Two-electron density-matrix bounds for H₃GeBr, (6e, 6o)

The model geometry is C3v, with these bond lengths in Å: Ge–Br 2.31; each Ge–H 1.53. Angle: H1–Ge–H2 111°. H is the Coulomb Hamiltonian of 6 electrons in the 6 natural orbitals of a ¹A′ CASSCF/cc-pVDZ solution, with 32 inner orbitals (23 a′, 9 a″) kept full. This finite model is defined by its integrals in double precision, and its lower bounds say nothing about the continuum.

Orbitals (Cs labels; main atomic weights):
1 (a′): σ(Ge–H); H 1s 46%, Ge 4s 42%
2 (a′): σ(Ge–H1); Ge 4p 40%, H1 1s 39%
3 (a″): σ(Ge–H2, Ge–H3); H2/H3 1s 58%, Ge 4p 40%
4 (a′): σ*(Ge–H); H 1s 50%, Ge 4s 41%
5 (a′): σ*(Ge–H1); Ge 4p 52%, H1 1s 27%
6 (a″): σ*(Ge–H2, Ge–H3); Ge 4p 52%, H2/H3 1s 40%

The determinant Φ with occupations |222000⟩ lies at −4649.5010 hartree. E is H's lowest singlet eigenvalue, in millihartree (mEh) from there, and −E will be called the correlation energy. How closely does each positivity condition bound E, and what does it forbid?

Energy bounds are rounded outwards (lower ones down, upper ones up). The gaps and percentages that follow come from the printed numbers, and are rounded down where marked ≥.

⟨H⟩ is linear in the one- and two-electron density matrices (the moments), so its minimum under conditions that every state obeys is a lower bound, here certified in interval arithmetic. The minimizing moments are called the optimum. With annihilators a, occupations n = a†a and their total N, ⟨B†B⟩ ≥ 0 for any linear combination B of monomials aa (D), a†a† (Q) or a†a (G). For aaa (T1) or a†aa (T2), the three-electron terms cancel in ⟨B†B + BB†⟩ ≥ 0. The moments are spin-invariant, and obey the sum rules ⟨X(N − 6)⟩ = ⟨XS_z⟩ = 0 for X = 1 or a†a. So the 6 electrons form 6 singlet and 9 triplet pairs, as do the 6 holes. The 204 distinct moments fill blocks of these sizes.
operators | A′ | A″
D, Q, spin 0 | 13 | 8
D, Q, spin 1 | 7 | 8
G, spin 0 | 20 | 16
G, spin 1 | 20 | 16
T1, spin 1/2 | 36 | 34
T1, spin 3/2 | 8 | 12
T2, spin 1/2 | 112 | 104
T2, spin 3/2 | 44 | 46

H couples Φ by V = 89 mEh to a function with occupations |112110⟩ that lies Δ = 1713 above it, so those two alone reach about Δ/2 − √(V² + Δ²/4) = −4.6. Full CI (95 ¹A′ functions) gives a state Ψ with the leading weights |222000⟩ 0.967, |112110⟩ 0.0045, |121101⟩ 0.0045, |211101⟩ 0.0031, |220200⟩ 0.0030, |202200⟩ 0.0030 and occupations 1.985, 1.974, 1.974, 0.030, 0.018, 0.018. Ψ proves E ≤ −43.6877 and is numerically exact, so a lower bound's gap to that is its own slack. Among cheaper upper bounds, CISD (31 functions) gives −42.72, CISDT (64 functions) gives −42.88 and CISDTQ (89 functions) gives −43.6830.

In the ladder, Pauli caps each spin orbital at one electron. An eigenvalue is the least value of a condition's mean square over B with coefficients of norm 1, and the last column has those below −10⁻⁵ of the next two conditions, at each optimum.
conditions | E ≥ | gap | gap over −E | seconds | eigenvalues
D | −1283 | 1239.3123 | 2837% | 0.06 | Q −1.2, G −2.6
D+Pauli | −1114 | 1070.3123 | 2450% | 0.05 | Q −0.98, G −1.7
DQ | −73.2 | 29.5123 | 68% | 0.09 | G −0.093, T1 −0.041
DG | −48.93 | 5.2423 | 12% | 0.1 | Q −0.014, T1 −0.011
DQG | −47.39 | 3.7023 | 8.5% | 0.2 | T1 −0.0052, T2 −0.0078
DQG+T1 | −44.001 | 0.3133 | 0.72% | 0.2 | T2 −0.00027
DQG+T2 | −43.7045 | 0.0168 | 0.038% | 0.7 | –
DQG+T1+T2 | −43.7043 | 0.0166 | 0.038% | 0.9 | –

D alone lets orbital 1 [σ(Ge–H)] hold 2.88 electrons, and Pauli closes 14% of the D gap.

The D+Pauli optimum violates Q, for example on orbitals 1 [σ(Ge–H)] and 2 [σ(Ge–H1)]. Take B₁ = a†₁↑a†₁↓ and B₂ = a†₂↑a†₂↓.
rounded mean of | Ψ | D+Pauli
B₁†B₁ = (1−n₁↑)(1−n₁↓) = 1 − n₁↑ − n₁↓ + n₁↑n₁↓ | 0.002 | 0.335
B₂†B₂ = (1−n₂↑)(1−n₂↓) = 1 − n₂↑ − n₂↓ + n₂↑n₂↓ | 0.008 | 0.107
B₁†B₂ = a₁↓a₁↑a†₂↑a†₂↓ = a†₂↑a†₂↓a₁↓a₁↑ | 0.004 | −0.746
In the last column the cross term's size exceeds the Cauchy–Schwarz limit √(0.335×0.107) = 0.189. For B = B₁ + B₂, ⟨B†B⟩ = 0.335 + 0.107 − 2×0.746 = −1.050, against 0.018 in Ψ. In all, Q closes 97% of the D+Pauli gap. Imposing this 2×2 block alone gives E ≥ −1078, or 3.5% of the gain from Q. All of Q on these 2 orbitals gives E ≥ −873, or 23% of that gain.

The DQ optimum violates G, for example on orbitals 4 [σ*(Ge–H)] and 5 [σ*(Ge–H1)]. Take B₁ = a†₅↑a₄↓ and B₂ = a†₄↑a₅↓.
rounded mean of | Ψ | DQ
B₁†B₁ = n₄↓(1−n₅↑) = n₄↓ − n₄↓n₅↑ | 0.011 | −0.002
B₂†B₂ = (1−n₄↑)n₅↓ = n₅↓ − n₄↑n₅↓ | 0.005 | −0.002
B₁†B₂ = a†₄↓a₅↑a†₄↑a₅↓ = −a†₄↑a†₄↓a₅↓a₅↑ | −0.005 | −0.011
The last column's −0.002 for B₁ is already impossible, and the cross term makes it worse. For B = B₁ + B₂, ⟨B†B⟩ = −0.002 − 0.002 − 2×0.011 = −0.026, against 0.006 in Ψ. In all, G closes 87% of the DQ gap. Imposing this 2×2 block alone gives E ≥ −70.7, or 9.7% of the gain from G. All of G on these 2 orbitals gives E ≥ −68.6, or 18% of that gain.

The DG optimum violates Q, for example on orbitals 2 [σ(Ge–H1)], 3 [σ(Ge–H2, Ge–H3)] and 4 [σ*(Ge–H)]. Take B₁ = a†₄↑a†₄↓, B₂ = a†₃↑a†₃↓ and B₃ = a†₂↑a†₂↓.
rounded mean of | Ψ | DG
B₁†B₁ = (1−n₄↑)(1−n₄↓) = 1 − n₄↑ − n₄↓ + n₄↑n₄↓ | 0.9772 | 0.9764
B₂†B₂ = (1−n₃↑)(1−n₃↓) = 1 − n₃↑ − n₃↓ + n₃↑n₃↓ | 0.0079 | 0.0070
B₃†B₃ = (1−n₂↑)(1−n₂↓) = 1 − n₂↑ − n₂↓ + n₂↑n₂↓ | 0.0079 | 0.0070
B₁†B₂ = a₄↓a₄↑a†₃↑a†₃↓ = a†₃↑a†₃↓a₄↓a₄↑ | −0.0545 | −0.0524
B₁†B₃ = a₄↓a₄↑a†₂↑a†₂↓ = a†₂↑a†₂↓a₄↓a₄↑ | −0.0545 | −0.0524
B₂†B₃ = a₃↓a₃↑a†₂↑a†₂↓ = a†₂↑a†₂↓a₃↓a₃↑ | 0.0033 | −0.0046
For B = B₁ + 7B₂ + 7B₃, the last column gives ⟨B†B⟩ = 0.9764 + 49×0.0070 + 49×0.0070 − 14×0.0524 − 14×0.0524 − 98×0.0046 = −0.2556, against 0.5488 in Ψ. In all, Q closes 29% of the DG gap. Imposing this 3×3 block alone gives E ≥ −48.91, or 1.3% of the gain from Q. All of Q on these 3 orbitals gives E ≥ −48.91, or 1.3% of that gain.

The DQG optimum violates T1, for example on orbitals 2 [σ(Ge–H1)], 3 [σ(Ge–H2, Ge–H3)], 4 [σ*(Ge–H)] and 5 [σ*(Ge–H1)]. Take B₁ = a₃↓a₃↑a₂↑, B₂ = a₄↓a₄↑a₂↑ and B₃ = a₅↓a₅↑a₂↑ (braces are anticommutators).
rounded mean of | Ψ | DQG
{B₁†, B₁} = n₂↑n₃↑n₃↓ + (1−n₂↑)(1−n₃↑)(1−n₃↓) = 1 − n₂↑ − n₃↑ − n₃↓ + n₂↑n₃↑ + n₂↑n₃↓ + n₃↑n₃↓ | 0.9723 | 0.9778
{B₂†, B₂} = n₂↑n₄↑n₄↓ + (1−n₂↑)(1−n₄↑)(1−n₄↓) | 0.0087 | 0.0062
{B₃†, B₃} = n₂↑n₅↑n₅↓ + (1−n₂↑)(1−n₅↑)(1−n₅↓) | 0.0058 | 0.0041
{B₁†, B₂} = [n₂↑ + (1−n₂↑)]a†₃↑a†₃↓a₄↓a₄↑ = a†₃↑a†₃↓a₄↓a₄↑ | −0.0545 | −0.0582
{B₁†, B₃} = [n₂↑ + (1−n₂↑)]a†₃↑a†₃↓a₅↓a₅↑ = a†₃↑a†₃↓a₅↓a₅↑ | −0.0168 | −0.0079
{B₂†, B₃} = [n₂↑ + (1−n₂↑)]a†₄↑a†₄↓a₅↓a₅↑ = a†₄↑a†₄↓a₅↓a₅↑ | 0.0047 | 0.0052
For B = B₁ + 12B₂ − 11B₃, the last column gives ⟨B†B + BB†⟩ = 0.9778 + 144×0.0062 + 121×0.0041 − 24×0.0582 + 22×0.0079 − 264×0.0052 = −0.2291, against 0.7477 in Ψ. In all, T1 closes 92% of the DQG gap. Imposing this 3×3 block alone gives E ≥ −47.34, or 1.5% of the gain from T1. All of T1 on these 4 orbitals gives E ≥ −47.28, or 3.2% of that gain.

The DQG optimum violates T2, for example on orbitals 4 [σ*(Ge–H)], 5 [σ*(Ge–H1)] and 6 [σ*(Ge–H2, Ge–H3)]. Take B₁ = a†₄↓a₆↑a₅↑ and B₂ = a†₅↓a₆↑a₄↑.
rounded mean of | Ψ | DQG
{B₁†, B₁} = (1−n₄↓)n₅↑n₆↑ + n₄↓(1−n₅↑)(1−n₆↑) = n₄↓ − n₄↓n₅↑ − n₄↓n₆↑ + n₅↑n₆↑ | 0.0074 | 0.0068
{B₂†, B₂} = n₄↑(1−n₅↓)n₆↑ + (1−n₄↑)n₅↓(1−n₆↑) | 0.0041 | 0.0029
{B₁†, B₂} = −[n₆↑ + (1−n₆↑)]a†₅↑a†₅↓a₄↓a₄↑ = −a†₅↑a†₅↓a₄↓a₄↑ | −0.0047 | −0.0052
In the last column the cross term's size exceeds the Cauchy–Schwarz limit √(0.0068×0.0029) = 0.0044. For B = B₁ + 2B₂, ⟨B†B + BB†⟩ = 0.0068 + 4×0.0029 − 4×0.0052 = −0.0024, against 0.0050 in Ψ. In all, T2 closes 99.5% of the DQG gap. Imposing this 2×2 block alone gives E ≥ −47.37, or 0.5% of the gain from T2. All of T2 on these 3 orbitals gives E ≥ −47.30, or 2.4% of that gain.

T2 closes 95% of the DQG+T1 gap. Its eigenvalue −0.00027 at that optimum belongs to B = 0.30 a†₄↑a₅↑a₂↑ + 0.30 a†₄↑a₆↑a₃↑ + 0.27 n₄↑a₁↑ − 0.25 a†₁↓a₂↓a₂↑ − 0.25 a†₁↓a₃↓a₃↑ + …

The optima's moments, here and above, are uncertified. In this selection, n with no arrow counts both spins, and S is an orbital's spin.
rounded mean of | Ψ | DQG+T1+T2 | DQG+T1 | DQG | DQ
n₁ | 1.985 | 1.985 | 1.985 | 1.982 | 1.973
n₂, n₃ | 1.974 | 1.974 | 1.974 | 1.974 | 1.974
n₄ | 0.030 | 0.030 | 0.031 | 0.030 | 0.027
n₅, n₆ | 0.018 | 0.018 | 0.018 | 0.021 | 0.027
a†₅↑a†₅↓a₂↓a₂↑ | −0.055 | −0.055 | −0.056 | −0.062 | −0.098
a†₄↑a†₄↓a₂↓a₂↑ | −0.054 | −0.054 | −0.055 | −0.058 | −0.053
a†₄↑a†₄↓a₁↓a₁↑ | −0.037 | −0.037 | −0.038 | −0.028 | −0.064
S₄·S₅ | −0.006 | −0.006 | −0.005 | −0.005 | −0.003

So −43.7043 ≤ E ≤ −43.6877. CISD provably holds at least 42.72/47.39 ≥ 90.1% of the correlation energy by DQG, and 42.72/43.7043 ≥ 97.7% by DQG+T1+T2.